Three-index conditions on a few orbitals: HCB with B–C at 2.4 Å, (6e, 7o)

The model geometry is Cs, with these bond lengths in Å: B–C 1.39; C–H 1.09. Angle: H–C–B 136°. From there B–C is set to 2.4 Å, the pieces moving rigidly. H is the Coulomb Hamiltonian of 6 electrons in the 7 natural orbitals of a ¹A′ CASSCF/cc-pVDZ solution, with 3 inner orbitals (3 a′) kept full. This finite model is defined by its integrals in double precision, and its lower bounds say nothing about the continuum.

Orbitals (Cs labels; main atomic weights):
1 (a′): σ(B–C); B 2s 41%, C 2s 32%
2 (a′): σ*(B–C); B 2s 55%, C 2s 22%
3 (a″): π(B–C); C 2p 59%, B 2p 40%
4 (a″): π*(B–C); B 2p 59%, C 2p 41%
5 (a′): σ(B–C); C 2p 53%, B 2p 41%
6 (a′): B 2p
7 (a′): σ*(B–C); B 2p 48%, C 2p 43%

The determinant Φ with occupations |2220000⟩ lies at −62.7105 hartree. E is H's lowest singlet eigenvalue, in millihartree (mEh) from there, and −E will be called the correlation energy. On which orbitals must T1 and T2′ be imposed to mend the DQG lower bound?

Energy bounds are rounded outwards (lower ones down, upper ones up). The gaps and percentages that follow come from the printed numbers.

⟨H⟩ is linear in the one- and two-electron density matrices (the moments), so its minimum under conditions that every state obeys is a lower bound, here certified in interval arithmetic. The minimizing moments are called the optimum. With annihilators a, occupations n = a†a and their total N, ⟨B†B⟩ ≥ 0 for any linear combination B of monomials aa (D), a†a† (Q) or a†a (G). For aaa (T1) or a†aa (T2), the three-electron terms cancel in ⟨B†B + BB†⟩ ≥ 0. T2′ is ⟨B†B + CC†⟩ ≥ 0, where C is of type a†aa and B adds single annihilators to it. The moments are spin-invariant, and obey the sum rules ⟨X(N − 6)⟩ = ⟨XS_z⟩ = 0 for X = 1 or a†a.

Full CI (260 ¹A′ functions) gives a state Ψ with the leading weights |2220000⟩ 0.700, |2202000⟩ 0.165, |2020200⟩ 0.024, |2111100⟩ 0.022, |1120101⟩ 0.012, |2020020⟩ 0.010 and occupations 1.934, 1.830, 1.577, 0.423, 0.137, 0.056, 0.043. Another singlet lies only about 27 mEh higher, so an optimum may resemble a mixture of states more than Ψ. Ψ proves E ≤ −156.87 and is numerically exact, so a lower bound's gap to that is its own slack. DQG gives E ≥ −196.0 in 0.08 s, a gap of 39.13 mEh, or 25% of the correlation energy.

Restricted to k orbitals, T1 and T2′ are matrices with one row for each operator, or k(2k² − k + 1) spin-adapted rows. The DQG optimum, with (uncertified) occupations 1.873, 1.753, 1.457, 0.356, 0.327, 0.144, 0.089, violates them by over 10⁻⁵ on 3 of the 21 pairs, 28 of the 35 triples and 35 of the 35 quadruples of orbitals. An eigenvalue is the least value of a condition's mean square over B with coefficients of norm 1. Each line below adds the conditions on one of the most violated sets to DQG, or on all sets of a size at once, as separate matrices.
orbitals | rows | lowest eigenvalue | E ≥ | DQG gap closed
{3,4} | 14 | −0.011 | −195.9 | 0.3%
{1,4} | 14 | −0.0051 | −196.0 | 0%
{3,4,6} | 48 | −0.025 | −195.3 | 1.8%
{1,2,5} | 48 | −0.022 | −195.4 | 1.5%
{3,4,5} | 48 | −0.018 | −195.7 | 0.8%
{1,2,3,4} | 116 | −0.041 | −192.1 | 10%
{2,3,4,5} | 116 | −0.040 | −194.1 | 4.9%
{1,2,5,7} | 116 | −0.033 | −190.5 | 14%
{3,4,5,6} | 116 | −0.030 | −194.8 | 3.1%
all pairs | 294 | – | −195.9 | 0.3%
all triples | 1680 | – | −193.3 | 6.9%
all quadruples | 4060 | – | −184.2 | 30%

Now grow the best of those quadruples, 1 [σ(B–C)], 2 [σ*(B–C)], 5 [σ(B–C)] and 7 [σ*(B–C)], by adding each time the orbital that exposes the lowest eigenvalue. The DQG optimum violates T1 on the set. Take B₁ = a₇↑a₅↑a₂↑ and B₂ = a₇↑a₅↑a₁↑ (braces are anticommutators).
rounded mean of | Ψ | DQG
{B₁†, B₁} = n₂↑n₅↑n₇↑ + (1−n₂↑)(1−n₅↑)(1−n₇↑) = 1 − n₂↑ − n₅↑ − n₇↑ + n₂↑n₅↑ + n₂↑n₇↑ + n₅↑n₇↑ | 0.025 | 0.020
{B₂†, B₂} = n₁↑n₅↑n₇↑ + (1−n₁↑)(1−n₅↑)(1−n₇↑) | 0.010 | 0.008
{B₁†, B₂} = [n₅↑n₇↑ − (1−n₅↑)(1−n₇↑)]a†₂↑a₁↑ = −(1 − n₅↑ − n₇↑)a†₂↑a₁↑ | −0.012 | −0.021
In the last column the cross term's size exceeds the Cauchy–Schwarz limit √(0.020×0.008) = 0.013. For B = B₁ + B₂, ⟨B†B + BB†⟩ = 0.020 + 0.008 − 2×0.021 = −0.014, against 0.011 in Ψ.
The DQG optimum violates T2′ on the set. Take B₁ = a†₁↓a₇↑a₂↑, B₂ = a†₂↓a₂↑a₁↑ and B₃ = a†₂↓a₇↑a₁↑.
rounded mean of | Ψ | DQG
{B₁†, B₁} = (1−n₁↓)n₂↑n₇↑ + n₁↓(1−n₂↑)(1−n₇↑) = n₁↓ − n₁↓n₂↑ − n₁↓n₇↑ + n₂↑n₇↑ | 0.0697 | 0.0865
{B₂†, B₂} = n₁↑n₂↑(1−n₂↓) + (1−n₁↑)(1−n₂↑)n₂↓ | 0.0176 | 0.0127
{B₃†, B₃} = n₁↑(1−n₂↓)n₇↑ + (1−n₁↑)n₂↓(1−n₇↑) | 0.0098 | 0.0080
{B₁†, B₂} = −[n₂↑ + (1−n₂↑)]a†₂↓a†₇↑a₁↓a₁↑ = −a†₂↓a†₇↑a₁↓a₁↑ | 0.0018 | 0.0096
{B₁†, B₃} = −[n₇↑ + (1−n₇↑)]a†₂↑a†₂↓a₁↓a₁↑ = −a†₂↑a†₂↓a₁↓a₁↑ | −0.0152 | −0.0260
{B₂†, B₃} = [n₁↑(1−n₂↓) − (1−n₁↑)n₂↓]a†₂↑a₇↑ = (n₁↑ − n₂↓)a†₂↑a₇↑ | 0.0010 | 0.0100
For B = B₁ − B₂ + 2B₃, the last column gives ⟨B†B + BB†⟩ = 0.0865 + 0.0127 + 4×0.0080 − 2×0.0096 − 4×0.0260 − 4×0.0100 = −0.0320, against 0.0581 in Ψ. With 116 rows on {1,2,5,7} (0.1 s), E ≥ −190.5: 14% of the DQG gap is closed.

Adding orbital 3, 4 or 6 would expose an eigenvalue of −0.0082, −0.018 or −0.024, so 6 [B 2p] is next. The previous optimum violates T1 on the enlarged set. Take B₁ = a₅↑a₂↑a₁↑, B₂ = a₆↑a₂↑a₁↑ and B₃ = a₇↑a₂↑a₁↑.
rounded mean of | Ψ | optimum
{B₁†, B₁} = n₁↑n₂↑n₅↑ + (1−n₁↑)(1−n₂↑)(1−n₅↑) = 1 − n₁↑ − n₂↑ − n₅↑ + n₁↑n₂↑ + n₁↑n₅↑ + n₂↑n₅↑ | 0.0074 | 0.0538
{B₂†, B₂} = n₁↑n₂↑n₆↑ + (1−n₁↑)(1−n₂↑)(1−n₆↑) | 0.0032 | 0.0219
{B₃†, B₃} = n₁↑n₂↑n₇↑ + (1−n₁↑)(1−n₂↑)(1−n₇↑) | 0.0021 | 0.0014
{B₁†, B₂} = [n₁↑n₂↑ − (1−n₁↑)(1−n₂↑)]a†₅↑a₆↑ = −(1 − n₁↑ − n₂↑)a†₅↑a₆↑ | 0.0005 | 0.0338
{B₁†, B₃} = [n₁↑n₂↑ − (1−n₁↑)(1−n₂↑)]a†₅↑a₇↑ = −(1 − n₁↑ − n₂↑)a†₅↑a₇↑ | −0.0006 | −0.0015
{B₂†, B₃} = [n₁↑n₂↑ − (1−n₁↑)(1−n₂↑)]a†₆↑a₇↑ = −(1 − n₁↑ − n₂↑)a†₆↑a₇↑ | −0.0003 | 0.0016
For B = B₁ − 2B₂ + 2B₃, the last column gives ⟨B†B + BB†⟩ = 0.0538 + 4×0.0219 + 4×0.0014 − 4×0.0338 − 4×0.0015 − 8×0.0016 = −0.0070, against 0.0266 in Ψ. With 230 rows on {1,2,5,6,7} (0.4 s), E ≥ −187.7: 21% of the DQG gap is closed.

Adding orbital 3 or 4 would expose an eigenvalue of −0.015 or −0.021, so 4 [π*(B–C)] is next. The previous optimum violates T2′ on the enlarged set. Take B₁ = a†₁↓a₅↑a₁↑, B₂ = a†₇↓a₇↑a₅↑ and B₃ = a†₄↓a₅↑a₄↑.
rounded mean of | Ψ | optimum
{B₁†, B₁} = n₁↑(1−n₁↓)n₅↑ + (1−n₁↑)n₁↓(1−n₅↑) = n₁↓ − n₁↑n₁↓ + n₁↑n₅↑ − n₁↓n₅↑ | 0.0136 | 0.0202
{B₂†, B₂} = n₅↑n₇↑(1−n₇↓) + (1−n₅↑)(1−n₇↑)n₇↓ | 0.0079 | 0.0114
{B₃†, B₃} = n₄↑(1−n₄↓)n₅↑ + (1−n₄↑)n₄↓(1−n₅↑) | 0.0060 | 0.0061
{B₁†, B₂} = −[n₅↑ + (1−n₅↑)]a†₁↑a†₇↓a₇↑a₁↓ = −a†₁↑a†₇↓a₇↑a₁↓ | −0.0014 | −0.0017
{B₁†, B₃} = [n₅↑ + (1−n₅↑)]a†₁↑a†₄↓a₄↑a₁↓ = a†₁↑a†₄↓a₄↑a₁↓ | 0.0005 | 0.0104
{B₂†, B₃} = −[n₅↑ + (1−n₅↑)]a†₄↓a†₇↑a₇↓a₄↑ = −a†₄↓a†₇↑a₇↓a₄↑ | 0.0019 | 0.0097
For B = B₁ + B₂ − 2B₃, the last column gives ⟨B†B + BB†⟩ = 0.0202 + 0.0114 + 4×0.0061 − 2×0.0017 − 4×0.0104 − 4×0.0097 = −0.0278, against 0.0331 in Ψ. With 402 rows on {1,2,4,5,6,7} (0.5 s), E ≥ −185.0: 28% of the DQG gap is closed.

Orbital 3 [π(B–C)] comes last. The previous optimum violates T1 on the enlarged set. Take B₁ = a₄↓a₄↑a₃↑, B₂ = a₅↑a₃↑a₂↓ and B₃ = a₄↑a₃↓a₃↑.
rounded mean of | Ψ | optimum
{B₁†, B₁} = n₃↑n₄↑n₄↓ + (1−n₃↑)(1−n₄↑)(1−n₄↓) = 1 − n₃↑ − n₄↑ − n₄↓ + n₃↑n₄↑ + n₃↑n₄↓ + n₄↑n₄↓ | 0.006 | 0.042
{B₂†, B₂} = n₂↓n₃↑n₅↑ + (1−n₂↓)(1−n₃↑)(1−n₅↑) | 0.026 | 0.036
{B₃†, B₃} = n₃↑n₃↓n₄↑ + (1−n₃↑)(1−n₃↓)(1−n₄↑) | 0.006 | 0.013
{B₁†, B₂} = −[n₃↑ + (1−n₃↑)]a†₄↑a†₄↓a₅↑a₂↓ = −a†₄↑a†₄↓a₅↑a₂↓ | 0.001 | 0.003
{B₁†, B₃} = −[n₃↑n₄↑ − (1−n₃↑)(1−n₄↑)]a†₄↓a₃↓ = (1 − n₃↑ − n₄↑)a†₄↓a₃↓ | 0.000 | −0.022
{B₂†, B₃} = −[n₃↑ + (1−n₃↑)]a†₂↓a†₅↑a₄↑a₃↓ = −a†₂↓a†₅↑a₄↑a₃↓ | 0.008 | 0.016
For B = B₁ − B₂ + 2B₃, the last column gives ⟨B†B + BB†⟩ = 0.042 + 0.036 + 4×0.013 − 2×0.003 − 4×0.022 − 4×0.016 = −0.028, against 0.022 in Ψ.
The previous optimum violates T2′ on the enlarged set. Take B₁ = a†₆↓a₆↑a₄↑ and B₂ = a†₆↓a₆↑a₃↑.
rounded mean of | Ψ | optimum
{B₁†, B₁} = n₄↑n₆↑(1−n₆↓) + (1−n₄↑)(1−n₆↑)n₆↓ = n₆↓ + n₄↑n₆↑ − n₄↑n₆↓ − n₆↑n₆↓ | 0.001 | 0.020
{B₂†, B₂} = n₃↑n₆↑(1−n₆↓) + (1−n₃↑)(1−n₆↑)n₆↓ | 0.001 | 0.006
{B₁†, B₂} = [n₆↑(1−n₆↓) − (1−n₆↑)n₆↓]a†₄↑a₃↑ = (n₆↑ − n₆↓)a†₄↑a₃↑ | 0.000 | 0.018
In the last column the cross term's size exceeds the Cauchy–Schwarz limit √(0.020×0.006) = 0.011. For B = B₁ − B₂, ⟨B†B + BB†⟩ = 0.020 + 0.006 − 2×0.018 = −0.010, against 0.002 in Ψ. With 644 rows on {1,2,3,4,5,6,7} (1.3 s), E ≥ −161.58: 88% of the DQG gap is closed, and 4.71 mEh (3.0% of the correlation energy) is left.

Leaving one orbital out loses part of the full gain, from DQG to T1 and T2′ on all orbitals:
orbital | occupation in Ψ | E ≥ | share of the full gain lost
1 [σ(B–C)] | 1.934 | −186.0 | 71%
2 [σ*(B–C)] | 1.830 | −188.8 | 79%
3 [π(B–C)] | 1.577 | −185.0 | 68%
4 [π*(B–C)] | 0.423 | −185.0 | 68%
5 [σ(B–C)] | 0.137 | −183.8 | 65%
6 [B 2p] | 0.056 | −172.11 | 31%
7 [σ*(B–C)] | 0.043 | −182.8 | 62%